Lower bounds from spin-reflection positivity for a C₁₀H₁₀ hydrocarbon with one square in the Pariser–Parr–Pople model

The molecule is C₁₀H₁₀, with the SMILES C=CC(=C)C=CC1=CC=C1. Its 10 carbons, numbered in that order, have one π orbital each, and the 10 bonds are 1–2–3–4, 5–6–7–8–9–10, 3–5 and 7–10. The Hamiltonian is H = −t Σ hᵢⱼ + U Σ nᵢ↑nᵢ↓ + Σ Vᵢⱼ(nᵢ − 1)(nⱼ − 1), where hᵢⱼ = Σσ (c†ᵢσ cⱼσ + h.c.) hops along a bond. Here t = 2.4 eV and U = 11.26 eV. The geometry is idealized as flat, with bonds of 1.4 Å, regular rings, radial bonds from the rings and 120° angles in the chains; 1–2–3–5, 2–3–5–6, 3–5–6–7 and 5–6–7–10 are trans. The last sum has each pair of atoms once. At r Å apart, Vᵢⱼ is Ohno's form U/√(1 + (Ur/14.4)²) rounded to 0.01 eV, which at the shortest distances gives 7.59 eV at 1.40 Å, 6.11 eV at 1.98 Å and 5.25 eV at 2.425 Å.

E(M) is the lowest energy of this finite lattice model with 10 π electrons and Sᶻ = M, that is, with total spin at least M. We certify these energies and the spin gap.

Bounds are rounded outwards (lower ones down, upper ones up), unless marked ≈. Differences and percentages come from the printed numbers, and errors marked < are rounded up.

Atoms 1, 3, 6, 8 and 10 form one sublattice, against five in the other, and we start from half the difference, M = 0. Exchange particles and holes for the down spins, with a sign on one sublattice. A state becomes a 252×252 matrix W, indexed by the occupations a of five up electrons and b of five down holes. H acts as L(W) = TW + WT + D∘W, where T is the spinless hopping, ∘ multiplies entries, and D(a, b) = ½Σᵢⱼ Vᵢⱼ(aᵢ − bᵢ)(aⱼ − bⱼ) with Vᵢᵢ = 11.26 eV. Moving one electron from atom 1 to 2 costs D = 11.26 − 7.59 = 3.67 eV. The matrix V has no eigenvalue below 1.85 eV, so the cross term −a·Vb is minus a Gram matrix.

Replacing a Hermitian W by |W| can't raise that term and changes no other, so some lowest state has W₀ ⪰ 0 (Lieb). If W ≻ 0 and L(W) ⪰ eW, then E(0) tr(W₀W) = tr(W₀L(W)) ≥ e tr(W₀W). This matrix form of Barta's bound needs only 252×252 factorizations for 63,504 amplitudes. The Hückel levels are ±5.303, ±4.526, ±2.592, ±1.508 and 0 (twice) eV. W = 1 has L(W) = 2T, so the lowest five give e ≈ 2×(−13.929) = −27.858 eV. The best determinant found gives −18.77199 eV and a converged Lanczos vector −19.99520 eV. Errors below are measured from the latter, as shares of the correlation energy between the two, 1.22321 eV.

The matrix exp(−βT) is a projected spin-density-wave state, and multiplying its entries by exp(−gD), a Jastrow factor, keeps it positive (β and g are in 1/eV). With tr W² = 1 and δ = 10⁻⁷ added to the diagonal, the largest e and the Rayleigh quotient bracket E(0) (a dash is below −100):

β | g = 0 | g = 0.02 | g = 0.05 | g = 0.07 | g = 0.1
0.3 | [−29.0, −18.3] | [−22.3, −18.2] | [−21.5, −17.7] | [−21.7, −17.2] | [−22.2, −16.5]
0.5 | [–, −18.9] | [−65, −19.25] | [−23.3, −19.37] | [−20.71, −19.28] | [−21.3, −18.9]
0.7 | [–, −18.7] | [–, −19.21] | [−35, −19.62] | [−22.6, −19.70] | [−21.3, −19.58]
1.5 | [–, −18.1] | [–, −18.7] | [−59, −19.46] | [−41, −19.71] | [−29.8, −19.81]
3 | [–, −17.9] | [–, −18.6] | [−69, −19.34] | [−53, −19.62] | [−45, −19.76]
10 | [–, −17.8] | [–, −18.6] | [–, −19.33] | [–, −19.61] | [–, −19.75]

The best lower bound here, at β = 0.5 and g = 0.07, errs by 58%, and the best upper bound, at β = 1.5 and g = 0.1, by 15%. The latter state's own lower bound is worse than that of W = 1. Lanczos vectors grown from W = 1 needn't be positive, so δ is tuned for their lower bounds.

steps | least eigenvalue of W | δ | E(0) ≥ | error | E(0) ≤ | error
4 | −0.03 | 0.1 | −23.00 | 246% | −17.203 | 228%
8 | −0.005 | 0.1 | −21.39 | 114% | −19.733 | 21%
12 | −0.002 | 0.03 | −21.82 | 149% | −19.974 | 1.7%
16 | −3×10⁻⁴ | 0.01 | −21.82 | 149% | −19.9932 | 0.16%
24 | −7×10⁻⁵ | 0.001 | −20.18 | 15% | −19.99518 | 0.0016%
32 | −6×10⁻⁶ | 10⁻⁴ | −20.017 | 1.8% | −19.99520 | <0.0009%

After 92 Lanczos steps, W's eigenvalues begin 0.657, 0.648, 0.160, 0.160 and 0.122. With δ = 10⁻⁹ it proves −19.99521 ≤ E(0) ≤ −19.99520 eV, in 0.5 s. Other sectors go the same way.

M | size of W | free electrons | E(M) ≥ | E(M) ≤ | E(M) − E(M − 1)
0 | 252 | −27.858 | −19.9953 | −19.9952 | –
1 | 210 | −27.858 | −19.7308 | −19.7307 | [0.2644, 0.2646]
2 | 120 | −24.842 | −17.4783 | −17.4782 | [2.2524, 2.2526]
3 | 45 | −19.658 | −13.9058 | −13.9057 | [3.5724, 3.5726]
4 | 10 | −10.606 | −7.4447 | −7.4446 | [6.4610, 6.4612]
5 | 1 | 0.000 | 0.0000 | 0.0000 | [7.4446, 7.4447]

So the ground state is a singlet, and the lowest state of higher spin is 0.2644 to 0.2646 eV above it, against 0.000 eV for free electrons.